Zero-point isotope shift between ³⁹K¹⁴N and ⁴¹K¹⁴N

The ³Σ⁻ state of ³⁹K¹⁴N, not rotating and with electron spin ignored, is modelled in cm⁻¹ on the whole line by

H = −2.76569 d²/dx² + V, V = 7590y² − 200y³ + 100y⁴ − 200y⁵, y = 1 − e⁻ˣ < 1.

Here x = 1.3(r − 2.601) for a bond length r in Å, and the reduced mass 10.301 u gives the kinetic coefficient K = 2.76569. V was fitted to B3LYP/def2-TZVPP energies from 2.25 to 3.31 Å (rms error 4 cm⁻¹ about its unrounded minimum) and made to keep a single well outside that range; the rounded numbers define H.

For ⁴¹K¹⁴N (reduced mass 10.4356 u) V is the same and K = 2.73002. With E(K) the lowest eigenvalue, bound Δ = E(2.76569) − E(2.73002), and the rms spread of r in ³⁹K¹⁴N. All claims are about this model, not about experiment.

Bounds, including derived ones and any figure marked "at least", are rounded outwards (lower ones down, upper ones up). Percentages of Δ come from the printed bounds, and ⟨V⟩ is the printed upper bound less the kinetic energy.

Sturm's theorem gives V ≥ 7290y², a Morse curve, so at each K used below

E(K) ≥ √(7290K) − K/4.

This is 141.30 for ³⁹K¹⁴N and 140.39 for ⁴¹K¹⁴N. The state exp(−px − be⁻ˣ) has kinetic energy Kp/2. For ³⁹K¹⁴N, p = 51.88 and b = 52.4 give 71.74200 and ⟨V⟩ ≈ 72.45992, so E ≤ 144.20192, with energy variance 0.2866. For ⁴¹K¹⁴N, p = 52.28 and b = 52.8 give 71.36272 and ⟨V⟩ ≈ 71.91071, so E ≤ 143.27343, with energy variance 0.2810. From V ≥ 7290y², the next levels are at least 419.7 and 417. Temple's inequality subtracts 0.2866/275.50 and 0.2810/273.73, leaving the lower bounds 144.20087 and 143.27239.

Subtracting gives −2.0 ≤ Δ ≤ 3.9 with the Morse bound, which does not even fix the sign. But H is linear in K, so E(K) is concave, and the slope Δ/0.03567 lies between those of chords reaching a distance h further out on either side, to fictitious masses. Errors in E are then multiplied by 0.03567/h, while curvature costs more as h grows. With h = 1, the Morse formula gives E(3.76569) ≥ 164.74 and E(1.73002) ≥ 111.86, so

(164.74 − 144.20192)/1 ≤ Δ/0.03567 ≤ (143.27343 − 111.86)/1, or 0.73 ≤ Δ ≤ 1.13.

The table repeats this with three grades of bound on E, each also calculated at the fictitious masses. The last multiplies the trial state by a sextic in y (5 ms per mass), which gives [144.2016057, 144.2016058] and [143.2730684, 143.2730685] for the two real ones.

Δ from | Morse | Temple | Temple, 7 functions
subtraction | [−2.0, 3.9] | [0.9274, 0.9296] | [0.9285372, 0.9285374]
h = 1 | [0.73, 1.13] | [0.85, 1.04] | [0.85, 1.04]
h = 0.4 | [0.61, 1.21] | [0.893, 0.969] | [0.893, 0.969]
h = 0.1 | [−0.2, 2.0] | [0.916, 0.941] | [0.917, 0.941]
h = 0.03 | [−2.6, 4.4] | [0.921, 0.936] | [0.922, 0.935]
h = 0.005 | [−20, 22] | [0.917, 0.940] | [0.9250, 0.9321]

With the Morse bound, chords at h = 1 narrow the width from 635% of Δ to 43%. With Temple's, subtraction (0.24% of Δ) beats the best chords (1.6%, at h = 0.03). With 7 functions, subtraction (2.2×10⁻⁵% of Δ) beats the best chords (0.76%, at h = 0.005). The table's best ends give 0.9285372 ≤ Δ ≤ 0.9285374 cm⁻¹. The harmonic rule √7590·(√2.76569 − √2.73002) = 0.937345 is too high by at least 0.0088; less the Morse term 0.03567/4 it is 0.928428, too low by at least 0.00010.

The slope dE/dK is ⟨−d²/dx²⟩. Chords to K = 2.76569 ± 0.003, with 11 functions, put it between 25.9392 and 25.9535, so Heisenberg's inequality gives Var x ≥ 1/(4·25.9535). In the other direction, the sum rule Σₙ(Eₙ − E₀)|x₀ₙ|² = 2.76569 gives Var x ≤ 2.76569/(E₁ − E₀). From V ≥ 7290y², E₂ ≥ 692, and Lehmann's method with 10 functions proves E₁ − E₀ ≥ 284.112. Dividing by the scale 1.3 Å⁻¹, the rms spread of r in ³⁹K¹⁴N lies in [7.549, 7.590] pm. A grid solution has 7.570 pm, with 1.0% of the sum rule beyond n = 1 (both uncertified). The harmonic value 7.5151 pm is too low by at least 0.033 pm.

Gaps and ratios use the printed bounds unless stated. Intermediate decimals and uncertified values are each rounded from full precision, but the Morse term is subtracted from the harmonic rule as printed.